Second-order bounds on the spin population of Cr in sextet CrCl

CrCl has a bond of 2.21 Å, with z pointing from Cr to Cl. Ĥ is the Coulomb Hamiltonian of 13 electrons (28 more are frozen) in 10 orbitals: 9σ² 10σ² 4π⁴ 11σ¹ 5π² 1δ² of Hartree–Fock (ROHF) in def2-TZVP, and the virtual combination closest to the MINAO space. Its rounded integrals define a finite-basis problem, not the continuum one. Energies are in Eh, with totals counted from E(ROHF) = −1502.897 Eh. The spin-averaged Fock levels are 9σ −0.989 (95% on Cl), 10σ −0.428 (92% on Cl), 4π −0.396 (99% on Cl), 11σ −0.049 (100% on Cr), 5π −0.037 (99% on Cr), 1δ −0.031 (100% on Cr) and 12σ 0.161 (88% on Cr). Percentages are uncertified weights of orbitals on atoms and, below, of vectors in excitations i → a of the ROHF determinant (only the largest are listed).

ψ is the lowest of 522 ⁶A₁ states (in C₂v), and A is the spin population of Cr, n↑ − n↓ on that atom for the largest S_z. Operators are projected on these states. Atomic orbitals are the valence MINAO functions, projected on the active orbitals and Löwdin-orthogonalized. Enclose ⟨A⟩ in ψ with a width quadratic in the error of the trial states φ: Ritz vectors in the Hartree–Fock determinant's Krylov spaces. A sharp floor under the second level may be used. Bounds are rounded outwards. Widths are taken from the printed bounds; other table entries, intermediate steps and diagnostics use unrounded values.

As exceptions, shares of the width and ratios quoted in the text come from the printed numbers. The bound s on the sine of φ's angle to ψ is rounded up.

The one-electron matrix of n↑ has the rounded eigenvalues 0 (×4), 1 (×6). Filling the unrounded ones from either end with 9 up spins and 4 down spins gives A₋ = 1 ≤ A ≤ A₊ = 6. The second ⁶A₁ level (97% 11σ → 12σ), rounded down, is β = 0.093. A verified Cholesky factorization of Ĥ − β plus a rank-one term proves that only ψ lies below it (this step needs the whole matrix, and is not timed below). Let E and a be the means in φ, r = (Ĥ − E)φ, σ = ‖r‖ and f = (A − a)φ. By Temple and Eckart, the sine of φ's angle to ψ is at most s = σ/√(σ² + (β − E)²).

For x ⊥ φ, subtracting [Ĥ, |x⟩⟨φ| − |φ⟩⟨x|] from A leaves ⟨A⟩ unchanged since ψ is an eigenstate (the hypervirial theorem). In φ, the mean becomes a′ = a − 2⟨r, x⟩ and the spread ρ = ‖f − Kx‖, where K is Ĥ − E projected off φ. Splitting ψ along and across φ then puts ⟨A⟩ between a′ ∓ 2sρ + s²(A∓ − a′ ∓ 2σ‖x‖), and solving Kx ≈ f removes the term linear in s.

Krylov 8 has E = −0.0056 and σ = 0.005133, so s = 0.005133/√(0.005133² + 0.0986²) ≈ 0.0520. It has a = 5.0262, ‖f‖ = 0.4405 and ⟨r, f⟩ = −0.000271. On f, K has mean 0.48472 and root mean square 0.55489, so the best multiple is x = (0.48472/0.55489²) f = 1.57 f, with ρ = 0.4405×√(1 − (0.48472/0.55489)²) ≈ 0.214. With x minimizing ρ among m vectors f, Kf, …:
m | ms | ρ | ‖x‖ | a′ | 2sρ | lower | upper
0 | – | 0.440 | 0 | 5.0262 | 0.0458 | 4.96 | 5.08
1 | 0.8 | 0.214 | 0.693 | 5.0270 | 0.0223 | 4.993 | 5.052
2 | 3 | 0.133 | 0.981 | 5.0273 | 0.0138 | 5.002 | 5.044
4 | 4 | 0.0620 | 1.17 | 5.0276 | 0.00645 | 5.010 | 5.037
8 | 6 | 0.0127 | 1.24 | 5.0276 | 0.00132 | 5.015 | 5.032
16 | 9 | 0.00174 | 1.25 | 5.0275 | 0.000181 | 5.016 | 5.031
32 | 13 | 5.61×10⁻⁶ | 1.25 | 5.0274 | 5.83×10⁻⁷ | 5.016 | 5.031

At m = 16 the bounds are 5.0275 − 0.000181 − 0.00270×(4.027 + 0.013) and 5.0275 + 0.000181 + 0.00270×(0.973 + 0.013). The two terms in ρ are then 2.4% of the width, against 76% at m = 0. The last x is 76% 10σ → 12σ, 10% 4π → 5π and 6.2% 9σ → 12σ, and its largest contributions to a′ − a are −0.00059 (11σ → 12σ), 0.00055 (4π → 5π) and 0.00043 (10σ → 12σ).

Diagonalization gives 5.0274, from which these errors are counted. Each row uses the first m within 15% of its best width, and the last column divides its width by 0.0534, the distance from ROHF's 4.9740 to the uncertified true 5.0274 (A₋ or A₊ marks a bound no better than that):
φ | dimension | σ | s | error of a | of the last a′ | width at m = 0 | m used | lower | upper | relative width
ROHF | 1 | 0.0605 | 0.546 | −0.053 | 0.0020 | 2.5 | 4 | 3.7 | 5.5 | 34
Krylov 2 | 2 | 0.0377 | 0.364 | −0.034 | 0.00085 | 1.4 | 4 | 4.44 | 5.21 | 14
Krylov 4 | 4 | 0.0226 | 0.224 | −0.011 | 0.00018 | 0.65 | 8 | 4.81 | 5.09 | 5.2
Krylov 6 | 6 | 0.0109 | 0.110 | −0.0037 | 7.0×10⁻⁵ | 0.27 | 8 | 4.975 | 5.043 | 1.3
Krylov 8 | 8 | 0.00513 | 0.0520 | −0.0012 | 5.0×10⁻⁵ | 0.12 | 16 | 5.016 | 5.031 | 0.28
Krylov 12 | 12 | 0.00300 | 0.0305 | 0.0015 | 2.9×10⁻⁵ | 0.059 | 16 | 5.0236 | 5.0285 | 0.092
Krylov 16 | 16 | 0.00152 | 0.0154 | 0.00098 | 3.9×10⁻⁶ | 0.030 | 16 | 5.0263 | 5.0277 | 0.026

From Krylov 2 to Krylov 16, s falls 24-fold, the plain width 47-fold and the corrected one 550-fold. The ROHF value, 4.97396, is first excluded by Krylov 6, and Krylov 16 proves that correlation in this space raises ⟨A⟩ by 0.0523 to 0.0538. Of the uncertified shift, 0.0534, changes of spin occupation (chiefly 4π +0.002, 11σ −0.006, 5π −0.003 and 12σ +0.009) supply −0.0024. The other 0.0558 is off-diagonal, A_pq times the spin density matrix, with its largest term from 10σ–12σ (2×0.259×0.103 ≈ 0.053).

Changing Cr–Cl from 2.21 Å, with new orbitals, Krylov 16 gives:
Cr–Cl | ROHF | range | s | m | ρ | a′ | lower | upper
1.90 Å | 4.92 | [1, 6] | 0.0052 | 32 | 1.2×10⁻⁶ | 4.96998 | 4.96987 | 4.97001
2.40 Å | 4.977 | [1, 6] | 0.0088 | 32 | 9.4×10⁻⁶ | 5.02370 | 5.02339 | 5.02378
2.70 Å | 4.975 | [1, 6] | 0.0054 | 32 | 2.4×10⁻⁵ | 5.00969 | 5.00957 | 5.00972

So ⟨A⟩ is higher at 2.21 Å than at any other value shown.